Quantum Max Cut on a tree with 5 vertices, with weights

On 5 qubits, hᵢⱼ = (1 − SWAPᵢⱼ)/2 projects on a singlet. Bound the top eigenvalue λ of Σ w hᵢⱼ over the 4 edges:
w = 3 on 1–2, 2–3
w = 2 on 2–5, 4–5

Bounds are rounded outwards (lower ones down, upper ones up). Percentages come from the printed bounds, and the share of λ that the matching achieves is rounded down.

Any state's score bounds λ from below. A maximum cut, {1,3,5} | {2,4}, takes every edge, and scores 10/2 as a product state. Singlets on the matching 2–3, 4–5 leave 1/4 on the other edges, and score 5 + 5/4 = 6.25.

From above, a star of d edges has Σh ≤ (d+1)/2, so the positive parts of 2⟨h⟩ − 1 form a fractional matching. Its dual, yᵢ + yⱼ ≥ w with y = 3 on {2} and 2 on {4} (0 elsewhere), gives λ ≤ (10 + 5)/2 = 7.5.

Squares of Hermitian operators are nonnegative, and expand by h² = h and {hᵢⱼ, hᵢₖ} = (hᵢⱼ + hᵢₖ − hⱼₖ)/2.
  (5 − 3(h₁₂ + h₂₃) − h₂₅)² = 25 − 15(h₁₂ + h₂₃) − 6h₂₅ − 4.5h₁₃ − 1.5(h₁₅ + h₃₅), weight 9
  (7 − 2h₂₅ − 6h₄₅)² = 49 − 18h₂₅ − 42h₄₅ − 6h₂₄, weight 2
The weighted sum is ≥ 0, with constant 9×25 + 2×49 = 323. Dropping non-edges, each coefficient of −h should reach 45w:
  1–2, 2–3: 9×15 = 135
  2–5: 9×6 + 2×18 = 90
  4–5: 2×42 = 84, short by 6
Since h ≤ 1, λ ≤ (323 + 6)/45 < 7.3112.

Diagonalization certifies 7.16543 ≤ λ ≤ 7.16544. Measured from the lower end, the stars are 4.7% off and these squares 2.0%. At level k of a hierarchy, a semidefinite program finds the best sum of squares of degree-k polynomials in Paulis or swaps:
  Pauli level 1 (7 moments): λ ≤ 10.0001, 40% off
  swap level 1 (16 moments): λ ≤ 7.1697, 0.060% off
  Pauli level 2 (16 moments): λ ≤ 7.16544, <0.001% off
  swap level 2 (16 moments): λ ≤ 7.16544, <0.001% off

Uncertified ⟨h⟩ at swap level 1 (in brackets, the top eigenstate), for one edge of each symmetry class: 0.73 (0.73) on 1–2, 0.43 (0.42) on 2–5, 0.96 (0.96) on 4–5.

Total spin 5/2 scores 0. For each lower total spin S, the top eigenvalue, and its bound from swap level 1 with ⟨hS²⟩ = S(S+1)⟨h⟩ imposed:
  S = 3/2, irrep [4,1], dimension 5 − 1 = 4: x/2 ≈ 5.449, where x² − 12x + 12 = 0; bound 5.450
  S = 1/2, irrep [3,2], dimension 10 − 5 = 5: x/2 ≈ 7.165, where x³ − 26x² + 189x − 312 = 0; bound 7.166
Only S = 1/2 has a bound reaching λ.

By the printed squares alone, the matching achieves 6.25/7.3112 ≥ 85.4% of λ.